Temple's bound with a proved gap for a 12-site piece of the triangular lattice in the Hubbard model

The sites, with one orbital each, lie on a triangular grid:

 1   2       3   4
   5   6   7   8
 9      10
  11  12

The 17 nearest-neighbour bonds are 1–2, 3–4, 5–6–7–8, 11–12, 1–5, 2–5, 2–6, 3–7, 3–8, 4–8, 5–9, 6–10, 7–10, 9–11 and 10–12. The Hamiltonian is H = −t Σ hᵢⱼ + U Σ nᵢ↑nᵢ↓, where hᵢⱼ = Σσ (c†ᵢσ cⱼσ + h.c.) hops along a bond. Here t = 1 and U = 3, so energies are in units of t.

With five electrons and total spin 1/2, this finite lattice model has 8,580 multiplets, with energies E₀ ≤ E₁ ≤ …. We bound E₀ from both sides, using only products of the Hamiltonian with vectors.

Bounds are rounded outwards: lower ones (including Temple's ρ) down, and upper ones (the mean energies) up. Differences and percentages come from the printed numbers.

Temple's inequality says that a state with mean energy m and variance σ² gives E₀ ≥ m − σ²/(ρ − m), provided that m < ρ ≤ E₁. It follows from ⟨(H − E₀)(H − ρ)⟩ ≥ 0. A Ritz value for E₁ is an upper bound, so it can't serve as ρ. But the repulsion is positive, so no level Eⱼ falls as U grows, and at U = 0 all are known. The one-electron levels are −3.1523, −2.4953, −1.6097, −1.3008, −0.2456, 0.4148, 0.6630, 1, 1.1943, 1.4455, 1.9499 and 2.1362. Listing their occupations from the lowest up, the free doublets begin:

level | occupations | energy
E₀ | 221 | −12.9049
E₁ | 2201 | −12.5960
E₂ | 212 | −12.0193
E₃–E₄ | 2111 | −11.7104
E₅ | 22001 | −11.5408

The free E₁ gives ρ = −12.597, but at U = 3 the best trial state has m = −11.759282, which is above it. So start from E₅ ≥ −11.541 and raise U in steps, with the start and the steps planned from the numerical low spectrum up to the final U. Eⱼ ≥ x means that at most j levels lie below x, so finding i of them in a window under x leaves at most j − i below the window, there and at all larger U. Residuals verify each value to 10⁻⁴ (0.2 s in all, without the planning).

U | known | eigenvalues found below that | conclusion
0.3 | E₅ ≥ −11.541 | −11.5512, −11.5770 | E₃ ≥ −11.578
0.9 | E₃ ≥ −11.578 | −11.5957 | E₂ ≥ −11.596
2.2 | E₂ ≥ −11.596 | −11.6091 | E₁ ≥ −11.610

So ρ = −11.610 is valid at U = 3, whereas such a chain from E₂ or E₃ is estimated to end near −12.03 or −11.74. The trial states are Lanczos vectors grown from the free ground doublet, which has Σ⟨nᵢ↑nᵢ↓⟩ = 0.0293 + 0.0655 + 2×0.0731 + 0.0280 + 0.0959 + 0.0548 + 0.0724 + 0.0045 + 0.0315 + 0.0028 + 0.0052 = 0.5361, and so m ≈ −12.9049 + 3×0.5361. The tridiagonal matrix begins with −11.30, −2.72, −0.18, −0.75, −2.41 on its diagonal and 1.86, 2.67, 6.80, 4.75 beside it. Lehmann's bound is Temple's for the vector of the same Krylov space that makes it highest. Widths are shares of the 0.463 that m gains in all.

Lanczos steps | m ≥ E₀ | σ² | ρ − m | Temple | width | Lehmann | width
0 | −11.296 | 3.44 | −0.314 | no bound | – | no bound | –
1 | −11.680 | 0.294 | 0.070 | −15.9 | 911% | −15.7 | 868%
2 | −11.708 | 0.116 | 0.098 | −12.90 | 257% | −12.56 | 184%
3 | −11.725 | 0.0578 | 0.115 | −12.23 | 109% | −12.03 | 66%
4 | −11.735 | 0.0456 | 0.125 | −12.10 | 79% | −11.90 | 36%
6 | −11.747 | 0.0300 | 0.137 | −11.97 | 48% | −11.809 | 13%
8 | −11.754 | 0.0140 | 0.144 | −11.852 | 21% | −11.782 | 6.0%
10 | −11.7577 | 0.00596 | 0.1477 | −11.799 | 8.9% | −11.770 | 2.7%
12 | −11.7588 | 0.00163 | 0.1488 | −11.770 | 2.4% | −11.7631 | 0.93%
15 | −11.75921 | 0.000277 | 0.14921 | −11.7611 | 0.41% | −11.75997 | 0.16%
20 | −11.759282 | 0.0000084 | 0.149282 | −11.759339 | 0.012% | −11.759310 | 0.0060%

Taking E₀ ≈ −11.759282, after six steps the upper bound is off by 0.012 and Temple's by 0.21. The inequality allows the admixed states to sit at ρ, 0.149 above E₀, while their typical excitation energy σ²/(m − E₀) is 0.0300/0.012 ≈ 2.5. The numerical E₁ ≈ −11.350 in place of ρ would narrow Temple's last bracket by a factor of 2.74. Temple's last bound is −11.759339, and Lehmann's best gives −11.759310 ≤ E₀ ≤ −11.759282. This doublet is nondegenerate, with the next at least 0.149282 higher.